The anatomy of a DQG certificate for HGeAs with Ge–As at 2.5 Å, (8e, 8o)

The model geometry is linear, with these bond lengths in Å: Ge–As 2.09; Ge–H 1.53. From there Ge–As is set to 2.5 Å, the pieces moving rigidly. H is the Coulomb Hamiltonian of 8 electrons in the 8 natural orbitals of a ¹A₁ CASSCF/def2-SVP solution, with 29 inner orbitals (15 a₁, 2 a₂, 6 b₁, 6 b₂) kept full. This finite model is defined by its integrals in double precision, and its lower bounds say nothing about the continuum.

Orbitals (C2v labels; main atomic weights):
1 (a₁): σ(Ge–H); Ge 4s 41%, H 1s 41%
2 (a₁): σ(Ge–As); As 4p 39%, Ge 4p 27%, Ge 4s 22%
3 (b₁), 4 (b₂): π(Ge–As); As 4p 61%, Ge 4p 39%
5 (b₁), 6 (b₂): π*(Ge–As); Ge 4p 61%, As 4p 39%
7 (a₁): σ*(Ge–As, Ge–H); As 4p 47%, Ge 4s 31%
8 (a₁): σ*(Ge–As, Ge–H); Ge 4p 50%, H 1s 31%

The determinant Φ with occupations |22220000⟩ lies at −4309.4912 hartree. E is H's lowest singlet eigenvalue, in millihartree (mEh) from there, and −E will be called the correlation energy. Which spin and symmetry blocks of the D, Q and G conditions carry the lower bound, and which squares hold its slack?

Energy bounds are rounded outwards (lower ones down, upper ones up). The gaps and percentages that follow come from the printed numbers, except the channels' shares in Φ and Ψ, which are rounded to add up to 100%.

⟨H⟩ is linear in the one- and two-electron density matrices (the moments), so its minimum under conditions that every state obeys is a lower bound, here certified in interval arithmetic. The minimizing moments are called the optimum. With annihilators a, occupations n = a†a and their total N, ⟨B†B⟩ ≥ 0 for any linear combination B of monomials aa (D), a†a† (Q) or a†a (G). For aaa (T1) or a†aa (T2), the three-electron terms cancel in ⟨B†B + BB†⟩ ≥ 0. T2′ is ⟨B†B + CC†⟩ ≥ 0, where C is of type a†aa and B adds single annihilators to it. The moments are spin-invariant, and obey the sum rules ⟨X(N − 8)⟩ = ⟨XS_z⟩ = 0 for X = 1 or a†a. So the 8 electrons form 10 singlet and 18 triplet pairs, as do the 8 holes. The singlet operators are P(p,q) = (a_p↑a_q↓ + a_q↑a_p↓)/√2, P(p,p) = a_p↑a_p↓ and C(p,q) = (a†_p↑a_q↑ + a†_p↓a_q↓)/√2, and the triplets are represented by R(p,q) = a_p↑a_q↑ and M(p,q) = a†_p↑a_q↓. Each condition thus splits into a singlet and a triplet channel, which are matrices with a row for each operator.

Full CI (492 ¹A₁ functions) gives a state Ψ with the leading weights |22220000⟩ 0.769, |22022000⟩ 0.048, |22200200⟩ 0.048, |22111100⟩ 0.041, |21121010⟩ 0.017, |21210110⟩ 0.017 and occupations 1.971, 1.913, 1.801, 1.801, 0.200, 0.200, 0.096, 0.018. Ψ proves E ≤ −134.46 and is numerically exact, so a lower bound's gap to that is its own slack. DQG gives E ≥ −152.25 in 0.2 s, a gap of 17.79 mEh, or 13% of the correlation energy.

The multipliers found write H − L = Σ w B†B, with L the bound and w ≥ 0 in mEh, up to the sum rules and the spin average. So in Φ the squares add up to −L = 152.25 mEh. These are the largest, with the leading terms of each normalized B (all such details are uncertified).
block | terms of B that annihilate Φ | its other terms | w | ⟨B†B⟩ in Φ | product
G singlet A₁ | 0.46 C(2,7) − 0.42 C(7,8) − 0.28 C(8,8) + … | −0.38 C(1,1) + 0.17 C(5,3) − 0.17 C(6,4) + 0.16 C(3,3) + 0.16 C(4,4) + … | 845 | 0.075 | 63.4
G singlet A₁ | 0.63 C(2,8) − 0.40 C(1,7) − 0.33 C(1,8) + … | −0.15 C(5,3) + 0.15 C(6,4) + 0.08 C(8,2) − 0.08 C(7,1) − 0.08 C(7,2) + … | 429 | 0.066 | 28.3
Q singlet A₁ | 0.67 P†(1,1) + 0.41 P†(2,2) + 0.34 P†(1,2) + … | 0.13 P†(5,5) + 0.13 P†(6,6) + 0.08 P†(7,7) + 0.06 P†(8,8) | 235 | 0.042 | 9.87
G triplet A₁ | 0.79 M(1,8) + 0.47 M(1,7) − 0.24 M(2,8) + … | −0.08 M(8,1) − 0.06 M(7,1) + 0.06 M(7,2) − 0.04 M(5,3) + 0.04 M(6,4) + … | 514 | 0.016 | 8.22
That is 72% of the sum.

In Ψ they add up to the gap, and the bound would be exact if every B annihilated Ψ. These are the largest there.
block | terms of B that annihilate Φ | its other terms | w | ⟨B†B⟩ in Ψ | product
G singlet A₁ | 0.46 C(2,7) − 0.42 C(7,8) − 0.28 C(8,8) + … | −0.38 C(1,1) + 0.17 C(5,3) − 0.17 C(6,4) + 0.16 C(3,3) + 0.16 C(4,4) + … | 845 | 0.0026 | 2.20
G singlet A₁ | 0.63 C(2,8) − 0.40 C(1,7) − 0.33 C(1,8) + … | −0.15 C(5,3) + 0.15 C(6,4) + 0.08 C(8,2) − 0.08 C(7,1) − 0.08 C(7,2) + … | 429 | 0.0029 | 1.24
Q singlet A₁ | 0.67 P†(1,1) + 0.41 P†(2,2) + 0.34 P†(1,2) + … | 0.13 P†(5,5) + 0.13 P†(6,6) + 0.08 P†(7,7) + 0.06 P†(8,8) | 235 | 0.0051 | 1.20
G triplet A₂ | 0.70 M(3,6) + 0.70 M(4,5) + … | 0.11 M(5,4) + 0.11 M(6,3) | 92.7 | 0.011 | 1.02
That is 32% of the sum.

Each channel's share of those two sums, over all its squares before rounding, and the bound without it:
channel | rows | in Φ | in Ψ | E ≥ without it | factor on the gap
D singlet | 36 | 6% | 6% | −156.3 | ×1.23
D triplet | 28 | < 1% | 1% | −152.49 | ×1.01
Q singlet | 36 | 13% | 14% | −161.3 | ×1.51
Q triplet | 28 | < 1% | 6% | −152.78 | ×1.03
G singlet | 64 | 66% | 50% | −787 | ×36.7
G triplet | 64 | 15% | 23% | −162.3 | ×1.56

Without the G singlet, the optimum violates G, for example on orbitals 3, 4 [π(Ge–As)] and 5, 6 [π*(Ge–As)]. Take B₁ = a†₆↑a₄↑, B₂ = a†₃↑a₅↑ and B₃ = a†₃↓a₅↓.
rounded mean of | Ψ | optimum
B₁†B₁ = n₄↑(1−n₆↑) = n₄↑ − n₄↑n₆↑ | 0.886 | 0.583
B₂†B₂ = (1−n₃↑)n₅↑ = n₅↑ − n₃↑n₅↑ | 0.085 | 0.271
B₃†B₃ = (1−n₃↓)n₅↓ = n₅↓ − n₃↓n₅↓ | 0.085 | 0.271
B₁†B₂ = a†₄↑a₆↑a†₃↑a₅↑ = a†₃↑a†₄↑a₆↑a₅↑ | 0.020 | 0.468
B₁†B₃ = a†₄↑a₆↑a†₃↓a₅↓ = a†₃↓a†₄↑a₆↑a₅↓ | 0.114 | 0.447
B₂†B₃ = a†₅↑a₃↑a†₃↓a₅↓ = −a†₃↓a†₅↑a₅↓a₃↑ | 0.009 | −0.014
For B = B₁ − B₂ − B₃, the last column gives ⟨B†B⟩ = 0.583 + 0.271 + 0.271 − 2×0.468 − 2×0.447 − 2×0.014 = −0.733, against 0.806 in Ψ.

Without the G triplet, the optimum violates G, for example on orbitals 3, 4 [π(Ge–As)]. Take B₁ = a†₃↑a₃↓ and B₂ = a†₄↑a₄↓.
rounded mean of | Ψ | optimum
B₁†B₁ = (1−n₃↑)n₃↓ = n₃↓ − n₃↑n₃↓ | 0.035 | 0.018
B₂†B₂ = (1−n₄↑)n₄↓ = n₄↓ − n₄↑n₄↓ | 0.035 | 0.018
B₁†B₂ = a†₃↓a₃↑a†₄↑a₄↓ = a†₃↓a†₄↑a₄↓a₃↑ | −0.021 | −0.031
In the last column the cross term's size exceeds the Cauchy–Schwarz limit √(0.018×0.018) = 0.018. For B = B₁ + B₂, ⟨B†B⟩ = 0.018 + 0.018 − 2×0.031 = −0.026, against 0.028 in Ψ.

Without the Q singlet, the optimum violates Q, for example on orbitals 3 [π(Ge–As)] and 5 [π*(Ge–As)]. Take B₁ = a†₅↑a†₅↓ and B₂ = a†₃↑a†₃↓.
rounded mean of | Ψ | optimum
B₁†B₁ = (1−n₅↑)(1−n₅↓) = 1 − n₅↑ − n₅↓ + n₅↑n₅↓ | 0.866 | 0.864
B₂†B₂ = (1−n₃↑)(1−n₃↓) = 1 − n₃↑ − n₃↓ + n₃↑n₃↓ | 0.065 | 0.048
B₁†B₂ = a₅↓a₅↑a†₃↑a†₃↓ = a†₃↑a†₃↓a₅↓a₅↑ | −0.228 | −0.239
In the last column the cross term's size exceeds the Cauchy–Schwarz limit √(0.864×0.048) = 0.204. For B = B₁ + 3B₂, ⟨B†B⟩ = 0.864 + 9×0.048 − 6×0.239 = −0.138, against 0.083 in Ψ.

Without the D singlet, the optimum violates D, for example on orbitals 3 [π(Ge–As)] and 5 [π*(Ge–As)]. Take B₁ = a₃↓a₃↑ and B₂ = a₅↓a₅↑.
rounded mean of | Ψ | optimum
B₁†B₁ = n₃↑n₃↓ | 0.866 | 0.856
B₂†B₂ = n₅↑n₅↓ | 0.065 | 0.058
B₁†B₂ = a†₃↑a†₃↓a₅↓a₅↑ | −0.228 | −0.233
In the last column the cross term's size exceeds the Cauchy–Schwarz limit √(0.856×0.058) = 0.223. For B = B₁ + 4B₂, ⟨B†B⟩ = 0.856 + 16×0.058 − 8×0.233 = −0.080, against 0.082 in Ψ.

Dropping a single symmetry block of G gives these lower bounds, and factors on the gap.
symmetry | rows | singlet | triplet
A₁ | 24 | −787 (×36.7) | −161.7 (×1.53)
A₂ | 8 | −154.7 (×1.14) | −152.91 (×1.04)
B₁ | 16 | −157.8 (×1.31) | −152.38 (×1.01)
B₂ | 16 | −157.8 (×1.31) | −152.38 (×1.01)

Adding three-index channels to DQG, one at a time:
added | rows | E ≥ | gap closed | seconds
T1 doublet | 168 | −144.06 | 46% | 0.4
T1 quartet | 56 | −150.61 | 9.2% | 0.2
T2′ doublet | 520 | −136.79 | 87% | 1.6
T2′ quartet | 224 | −144.60 | 43% | 0.5
all four | 968 | −136.79 | 87% | 2.3